Building Bazley's bound for ¹A₁, ³A₁ and ³E in LiH₃⁴⁺ (regular tetrahedron, R = 0.8 bohr)

Two electrons move in the continuum around fixed nuclei: Li, H(1), H(2) and H(3) form a regular tetrahedron of edge R, where R = 0.8. In atomic units Ĥ = h₁ + h₂ + 1/r₁₂, with h = −∇²/2 − 3/r_Li − 1/r_H(1) − 1/r_H(2) − 1/r_H(3). Energies omit the nuclear repulsion, 3·1/0.8 + 3·3/0.8 = 15. The point group is C3v, with Li at (0, 0, 0.33), H(1) at (0.46, 0, −0.33), H(2) at (−0.23, 0.40, −0.33) and H(3) at (−0.23, −0.40, −0.33). In each of the sectors ¹A₁ (totally symmetric), ³A₁ and ³E (transforming like x), the levels are E₀ ≤ E₁ ≤ …, with each multiplet counted once. Which configurations carry the lower bound on E₀?

Bounds are rounded outwards (lower ones down, upper ones up). Gaps and percentages come from the printed numbers.

The states of h below −1.38 are counted by the eigenvalues above 1 of its Birman–Schwinger kernel. Expanding that in 1540 Sturmians, with a bound on the rest, shows that eigenvalue number 15 is at most 0.919, so there are only 14: 6×a₁ + 4×e. Gaussian orbitals |i⟩ approximate those, and 4×a₁ + 4×e more, marked °, allow for correlation. Bounds on their residuals prove h ≥ Σ eᵢ|i⟩⟨i| − 1.38(1 − P), where P projects on all 26. These are the main ones used below, with their radius about the centre of charge, their mean inverse distance from each kind of centre (which shows where they sit) and their e:

orbital | √⟨r²⟩ | ⟨1/r_Li⟩ | ⟨1/r_H(1)⟩ | e
1a₁ | 0.581 | 2.93 | 1.41 | −8.417
2a₁ | 0.938 | 1.51 | 1.39 | −4.614
1e | 1.09 | 1.11 | 1.15 | −3.867
3a₁ | 1.60 | 0.98 | 0.71 | −2.971
4a₁ | 2.0 | 0.70 | 0.69 | −2.077
2e | 1.8 | 0.69 | 0.68 | −2.033
5a₁ | 2.2 | 0.64 | 0.60 | −1.950
4e | 2.5 | 0.55 | 0.55 | −1.795
6a₁ | 3.2 | 0.49 | 0.40 | −1.505
7a₁° | 2.0 | 0.98 | 1.04 | −0.918
5e° | 2.4 | 0.82 | 0.64 | −0.836
9a₁° | 1.8 | 1.94 | 0.99 | −0.080
8e° | 1.0 | 1.89 | 1.30 | 2.850
10a₁° | 0.85 | 3.38 | 1.48 | 3.630

Without repulsion a configuration has its bare energy, the sum of its e. A state with an electron outside P is only known to lie above −8.417 − 1.38 = −9.797, a ceiling on every bound from these orbitals. Bazley's projection restores part of the repulsion: by Cauchy–Schwarz, 1/r₁₂ is at least the operator that is (Q r₁₂ Q)⁻¹ on a set Q of configurations and 0 elsewhere, so that replacement lowers every level. A bound is set either by an eigenvalue of the matrix inside Q or by something left outside. Q starts from the lowest configuration. Each later step adds the lowest one outside if that holds the bound down, and otherwise the one that gains most at that step. The first few give a certificate: with their bare energies D on a diagonal and a rounded matrix M ≥ Q r₁₂ Q, completing squares in D + M⁻¹ − x leaves as many negative ones as there are eigenvalues below x. That is done with the exact M⁻¹ and shown rounded, without terms under 0.0005, and rounding M and x can leave it a little below the table's row for the same configurations. The conclusions use each table's last row, and not these short certificates.

¹A₁ has 10·11/2 (a₁⊗a₁) + 8·9/2 (e⊗e) = 91 configurations. From above, 128 correlated Gaussians give −15.0674, which leaves 1.7666 to recover from bare (1a₁)².

added to Q | its bare energy | bound set by | E₀ ≥ | recovered
(1a₁)² | −8.417 − 8.417 = −16.834 | Q's matrix | −15.420 | 80.0%
1a₁ 3a₁ | −8.417 − 2.971 = −11.388 | Q's matrix | −15.381 | 82.2%
1a₁ 9a₁° | −8.417 − 0.080 = −8.497 | Q's matrix | −15.352 | 83.9%
1a₁ 6a₁ | −8.417 − 1.505 = −9.922 | Q's matrix | −15.321 | 85.6%
1a₁ 2a₁ | −8.417 − 4.614 = −13.031 | Q's matrix | −15.302 | 86.7%
(2a₁)² | −4.614 − 4.614 = −9.228 | Q's matrix | −15.290 | 87.4%
1e 8e° | −3.867 + 2.850 = −1.017 | Q's matrix | −15.281 | 87.9%
all 91 |  | Q's matrix | −15.165 | 94.5%

For the first three, with x = −15.354:

rows of M | rows of M⁻¹, to four decimals | diagonal of D + M⁻¹ − x
0.708  −0.183  −0.114 | 1.4934  0.2112  0.1636 | 0.0134
−0.183  1.516  −0.287 | 0.2112  0.7159  0.1627 | 4.6819
−0.114  −0.287  1.411 | 0.1636  0.1627  0.7550 | 7.6120

The quadratic form is about 7.612(v₃ + 0.021v₁ + 0.021v₂)² + 4.678(v₂ + 0.044v₁)² + 0.0006v₁². Outside Q nothing is below 1a₁ 2a₁ at −13.031, so E₀ ≥ −15.354, against the table's −15.352.

³A₁ has 10·9/2 (a₁⊗a₁) + 8·7/2 (e⊗e) = 73 configurations. From above, 128 correlated Gaussians give −12.0541, which leaves 0.9769 to recover from bare 1a₁ 2a₁.

added to Q | its bare energy | bound set by | E₀ ≥ | recovered
1a₁ 2a₁ | −8.417 − 4.614 = −13.031 | Q's matrix | −12.163 | 88.9%
2a₁ 3a₁ | −4.614 − 2.971 = −7.585 | Q's matrix | −12.151 | 90.1%
1a₁ 4a₁ | −8.417 − 2.077 = −10.494 | Q's matrix | −12.141 | 91.1%
1a₁ 7a₁° | −8.417 − 0.918 = −9.335 | Q's matrix | −12.131 | 92.1%
1a₁ 10a₁° | −8.417 + 3.630 = −4.787 | Q's matrix | −12.124 | 92.8%
1a₁ 5a₁ | −8.417 − 1.950 = −10.367 | Q's matrix | −12.117 | 93.6%
2a₁ 9a₁° | −4.614 − 0.080 = −4.694 | Q's matrix | −12.110 | 94.3%
all 73 |  | Q's matrix | −12.068 | 98.6%

For the first three, with x = −12.143:

rows of M | rows of M⁻¹, to four decimals | diagonal of D + M⁻¹ − x
1.153  −0.179  −0.189 | 0.8940  0.0847  0.0823 | 0.0060
−0.179  1.840  0.050 | 0.0847  0.5519  −0.0058 | 5.1099
−0.189  0.050  2.001 | 0.0823  −0.0058  0.5077 | 2.1567

The quadratic form is about 5.110(v₂ + 0.017v₁ − 0.001v₃)² + 2.157(v₃ + 0.038v₁)² + 0.0014v₁². Outside Q nothing is below 1a₁ 3a₁ at −11.388, so E₀ ≥ −12.143, against the table's −12.141.

³E has 10·8 (a₁⊗e) + 8·7/2 (e⊗e) = 108 configurations. From above, 128 correlated Gaussians give −11.3592, which leaves 0.9248 to recover from bare 1a₁ 1e.

added to Q | its bare energy | bound set by | E₀ ≥ | recovered
1a₁ 1e | −8.417 − 3.867 = −12.284 | Q's matrix | −11.464 | 88.7%
1a₁ 4e | −8.417 − 1.795 = −10.212 | Q's matrix | −11.448 | 90.4%
1a₁ 5e° | −8.417 − 0.836 = −9.253 | Q's matrix | −11.437 | 91.6%
1e 3a₁ | −3.867 − 2.971 = −6.838 | Q's matrix | −11.426 | 92.8%
1a₁ 8e° | −8.417 + 2.850 = −5.567 | Q's matrix | −11.418 | 93.6%
1e 9a₁° | −3.867 − 0.080 = −3.947 | Q's matrix | −11.414 | 94.1%
1e 6a₁ | −3.867 − 1.505 = −5.372 | Q's matrix | −11.410 | 94.5%
all 108 |  | Q's matrix | −11.371 | 98.7%

For the first three, with x = −11.438:

rows of M | rows of M⁻¹, to four decimals | diagonal of D + M⁻¹ − x
1.220  −0.277  −0.143 | 0.8589  0.1241  0.0945 | 0.0129
−0.277  2.419  −0.658 | 0.1241  0.4686  0.1508 | 1.6946
−0.143  −0.658  2.163 | 0.0945  0.1508  0.5144 | 2.6994

The quadratic form is about 2.699(v₃ + 0.035v₁ + 0.056v₂)² + 1.686(v₂ + 0.070v₁)² + 0.0012v₁². Outside Q nothing is below 1a₁ 2e at −10.450, so E₀ ≥ −11.438, against the table's −11.437.

Taking out of the full Q every configuration with an orbital of one symmetry lowers the bounds by:

orbitals | ¹A₁ | ³A₁ | ³E
a₁ | 1.669 (to bare (1a₁)²) | 0.963 (to bare 1a₁ 2a₁) | 0.913 (to bare 1a₁ 1e)
e | 0.061 | 0.013 | 0.913 (to bare 1a₁ 1e)

The full bounds took 20 s. In the vector that attains each (uncertified), the slack comes from the projected repulsion and from replacing h by e. Those two parts reach from the unrounded bound up to that vector's own true energy, and so need not add up to the gap to the Gaussians' upper bound. That gap is also given relative to the ionization energy (the ion's ground energy, from a separate trial function, less this level's upper bound: −8.417 + 15.067 = 6.650 for ¹A₁, −8.417 + 12.054 = 3.637 for ³A₁, −8.417 + 11.359 = 2.942 for ³E).

sector | leading weights | true − projected repulsion | ⟨h₁ + h₂⟩ − bare | gap
¹A₁ | (1a₁)² 0.987, 1a₁ 2a₁ 0.0050, 1a₁ 3a₁ 0.0039 | 1.6970 − 1.5935 = 0.1035 | 0.0045 | 0.0976 (1.5%)
³A₁ | 1a₁ 2a₁ 0.992, 1a₁ 4a₁ 0.0028, 1a₁ 5a₁ 0.0014 | 0.9496 − 0.9370 = 0.0126 | 0.0031 | 0.0139 (0.38%)
³E | 1a₁ 1e 0.988, 1a₁ 4e 0.0077, 1a₁ 5e° 0.0015 | 0.8918 − 0.8810 = 0.0108 | 0.0031 | 0.0118 (0.40%)